Building Bazley's bound for ¹Σ⁺, ³Σ⁺ and ³Π in BeLiH⁶⁺ (line with spacings R and 3R/2, R = 1 bohr)

Two electrons move in the continuum around fixed nuclei: Be, H and Li lie on a line in that order, with spacings R and 3R/2, where R = 1. In atomic units Ĥ = h₁ + h₂ + 1/r₁₂, with h = −∇²/2 − 4/r_Be − 1/r_H − 3/r_Li. Energies omit the nuclear repulsion, 4/1 + 3/1.5 + 12/2.5 = 10.8. The point group is C∞v, of whose rotations about the z axis only multiples of 45° are used to sort the states. In each of the sectors ¹Σ⁺ (totally symmetric), ³Σ⁺ and ³Π (transforming like x), the levels are E₀ ≤ E₁ ≤ …, with each multiplet counted once. Which configurations carry the lower bound on E₀?

Bounds are rounded outwards (lower ones down, upper ones up). Gaps and percentages come from the printed numbers.

The states of h below −2.09 are counted by the eigenvalues above 1 of its Birman–Schwinger kernel. Expanding that in 1518 Sturmians, with a bound on the rest, shows that eigenvalue number 18 is at most 0.964, so there are only 17: 7×σ + 4×π + δ. Gaussian orbitals |i⟩ approximate those, and 6×σ + 3×π + δ more, marked °, allow for correlation. Bounds on their residuals prove h ≥ Σ eᵢ|i⟩⟨i| − 2.09(1 − P), where P projects on all 31. These are the main ones used below, with their radius about the centre of charge, their mean inverse distance from each kind of centre (which shows where they sit) and their e:

orbital | √⟨r²⟩ | ⟨1/r_Be⟩ | ⟨1/r_H⟩ | ⟨1/r_Li⟩ | e
1σ | 1.12 | 3.98 | 1.03 | 0.41 | −10.223
2σ | 1.48 | 0.42 | 0.72 | 2.91 | −6.820
3σ | 0.959 | 1.09 | 1.73 | 0.79 | −5.109
1π | 1.43 | 1.02 | 0.87 | 0.46 | −4.024
4σ | 2.0 | 1.06 | 0.64 | 0.35 | −3.536
2π | 1.8 | 0.57 | 0.65 | 0.78 | −3.181
5σ | 1.6 | 0.81 | 0.86 | 0.89 | −2.937
6σ | 2.3 | 0.45 | 0.57 | 0.73 | −2.813
4π | 2.6 | 0.52 | 0.48 | 0.40 | −2.172
8σ° | 1.8 | 1.67 | 1.01 | 0.43 | −1.688
5π° | 1.9 | 0.80 | 0.67 | 1.18 | −1.416
10σ° | 1.7 | 1.29 | 1.79 | 1.00 | −0.975
6π° | 1.9 | 0.88 | 1.09 | 0.47 | −0.829
11σ° | 1.8 | 1.04 | 0.96 | 1.21 | −0.756
7π° | 1.9 | 1.42 | 0.74 | 0.75 | −0.505
13σ° | 1.2 | 3.03 | 1.88 | 0.67 | 2.932

Without repulsion a configuration has its bare energy, the sum of its e. A state with an electron outside P is only known to lie above −10.223 − 2.09 = −12.313, a ceiling on every bound from these orbitals. Bazley's projection restores part of the repulsion: by Cauchy–Schwarz, 1/r₁₂ is at least the operator that is (Q r₁₂ Q)⁻¹ on a set Q of configurations and 0 elsewhere, so that replacement lowers every level. A bound is set either by an eigenvalue of the matrix inside Q or by something left outside. Q starts from the lowest configuration. Each later step adds the lowest one outside if that holds the bound down, and otherwise the one that gains most at that step. The first few give a certificate: with their bare energies D on a diagonal and a rounded matrix M ≥ Q r₁₂ Q, completing squares in D + M⁻¹ − x leaves as many negative ones as there are eigenvalues below x. That is done with the exact M⁻¹ and shown rounded, without terms under 0.0005, and rounding M and x can leave it a little below the table's row for the same configurations. The conclusions use each table's last row, and not these short certificates.

¹Σ⁺ has 13·14/2 (σ⊗σ) + 7·8/2 (π⊗π) + 2·3/2 (δ⊗δ) = 122 configurations. From above, 256 correlated Gaussians give −18.1181, which leaves 2.3279 to recover from bare (1σ)².

added to Q | its bare energy | bound set by | E₀ ≥ | recovered
(1σ)² | −10.223 − 10.223 = −20.446 | Q's matrix | −18.631 | 78.0%
1σ 4σ | −10.223 − 3.536 = −13.759 | Q's matrix | −18.596 | 79.5%
1σ 8σ° | −10.223 − 1.688 = −11.911 | Q's matrix | −18.561 | 81.0%
1σ 10σ° | −10.223 − 0.975 = −11.198 | Q's matrix | −18.538 | 82.0%
1σ 13σ° | −10.223 + 2.932 = −7.291 | Q's matrix | −18.516 | 82.9%
1σ 3σ | −10.223 − 5.109 = −15.332 | Q's matrix | −18.492 | 83.9%
1σ 5σ | −10.223 − 2.937 = −13.160 | Q's matrix | −18.477 | 84.6%
all 122 |  | Q's matrix | −18.327 | 91.0%

For the first three, with x = −18.566:

rows of M | rows of M⁻¹, to four decimals | diagonal of D + M⁻¹ − x
0.552  −0.126  −0.082 | 1.8952  0.2355  0.2006 | 0.0152
−0.126  1.363  −0.410 | 0.2355  0.8428  0.2905 | 5.6498
−0.082  −0.410  1.256 | 0.2006  0.2905  0.9041 | 7.5591

The quadratic form is about 7.559(v₃ + 0.027v₁ + 0.038v₂)² + 5.639(v₂ + 0.040v₁)² + 0.0006v₁². Outside Q nothing is below 1σ 2σ at −17.043, so E₀ ≥ −18.566, against the table's −18.561.

³Σ⁺ has 13·12/2 (σ⊗σ) + 7·6/2 (π⊗π) + 2·1/2 (δ⊗δ) = 100 configurations. From above, 256 correlated Gaussians give −16.6159, which leaves 0.4271 to recover from bare 1σ 2σ.

added to Q | its bare energy | bound set by | E₀ ≥ | recovered
1σ 2σ | −10.223 − 6.820 = −17.043 | Q's matrix | −16.636 | 95.3%
1σ 3σ | −10.223 − 5.109 = −15.332 | Q's matrix | −16.631 | 96.5%
2σ 3σ | −6.820 − 5.109 = −11.929 | Q's matrix | −16.629 | 96.9%
1σ 5σ | −10.223 − 2.937 = −13.160 | Q's matrix | −16.628 | 97.2%
2σ 4σ | −6.820 − 3.536 = −10.356 | Q's matrix | −16.627 | 97.4%
1σ 6σ | −10.223 − 2.813 = −13.036 | Q's matrix | −16.626 | 97.6%
1σ 11σ° | −10.223 − 0.756 = −10.979 | Q's matrix | −16.625 | 97.9%
all 100 |  | Q's matrix | −16.622 | 98.6%

For the first three, with x = −16.63:

rows of M | rows of M⁻¹, to four decimals | diagonal of D + M⁻¹ − x
2.456  −0.248  −0.156 | 0.4172  0.0770  0.0360 | 0.0042
−0.248  1.335  0.019 | 0.0770  0.7634  −0.0014 | 2.0614
−0.156  0.019  1.768 | 0.0360  −0.0014  0.5688 | 5.2698

The quadratic form is about 5.270(v₃ + 0.007v₁)² + 2.061(v₂ + 0.037v₁)² + 0.0011v₁². Outside Q nothing is below 1σ 4σ at −13.759, so E₀ ≥ −16.63, against the table's −16.629.

³Π has 13·7 (σ⊗π) + 7·2 (π⊗δ) = 105 configurations. From above, 256 correlated Gaussians give −13.4159, which leaves 0.8311 to recover from bare 1σ 1π.

added to Q | its bare energy | bound set by | E₀ ≥ | recovered
1σ 1π | −10.223 − 4.024 = −14.247 | Q's matrix | −13.490 | 91.1%
1σ 4π | −10.223 − 2.172 = −12.395 | Q's matrix | −13.477 | 92.6%
1σ 7π° | −10.223 − 0.505 = −10.728 | Q's matrix | −13.470 | 93.5%
1σ 5π° | −10.223 − 1.416 = −11.639 | Q's matrix | −13.464 | 94.2%
1π 4σ | −4.024 − 3.536 = −7.560 | Q's matrix | −13.459 | 94.8%
1σ 2π | −10.223 − 3.181 = −13.404 | Q's matrix | −13.455 | 95.3%
1σ 6π° | −10.223 − 0.829 = −11.052 | Q's matrix | −13.452 | 95.7%
all 105 |  | Q's matrix | −13.427 | 98.7%

For the first three, with x = −13.471:

rows of M | rows of M⁻¹, to four decimals | diagonal of D + M⁻¹ − x
1.322  −0.278  −0.120 | 0.7856  0.1022  0.0843 | 0.0096
−0.278  2.538  −0.486 | 0.1022  0.4300  0.1296 | 1.5060
−0.120  −0.486  1.707 | 0.0843  0.1296  0.6287 | 3.3717

The quadratic form is about 3.372(v₃ + 0.025v₁ + 0.038v₂)² + 1.501(v₂ + 0.066v₁)² + 0.0009v₁². Outside Q nothing is below 1σ 2π at −13.404, so E₀ ≥ −13.471, against the table's −13.470.

Taking out of the full Q every configuration with an orbital of one symmetry lowers the bounds by:

orbitals | ¹Σ⁺ | ³Σ⁺ | ³Π
σ | 2.119 (to bare (1σ)²) | 0.421 (to bare 1σ 2σ) | 0.820 (to bare 1σ 1π)
π | 0.047 | 0.001 | 0.820 (to bare 1σ 1π)
δ | 0.001 | under 0.001 | 0.006

The full bounds took 24 s. In the vector that attains each (uncertified), the slack comes from the projected repulsion and from replacing h by e. Those two parts reach from the unrounded bound up to that vector's own true energy, and so need not add up to the gap to the Gaussians' upper bound. That gap is also given relative to the ionization energy (the ion's ground energy, from a separate trial function, less this level's upper bound: −10.222 + 18.118 = 7.896 for ¹Σ⁺, −10.222 + 16.615 = 6.393 for ³Σ⁺, −10.222 + 13.415 = 3.193 for ³Π).

sector | leading weights | true − projected repulsion | ⟨h₁ + h₂⟩ − bare | gap
¹Σ⁺ | (1σ)² 0.988, 1σ 3σ 0.0043, 1σ 4σ 0.0027 | 2.2526 − 2.0342 = 0.2184 | 0.0127 | 0.2089 (2.6%)
³Σ⁺ | 1σ 2σ 0.998, 1σ 3σ 0.0013 | 0.4181 − 0.4179 = 0.0002 | 0.0066 | 0.0061 (0.095%)
³Π | 1σ 1π 0.909, 1σ 2π 0.081, 1σ 4π 0.0064 | 0.7375 − 0.7299 = 0.0076 | 0.0070 | 0.0111 (0.35%)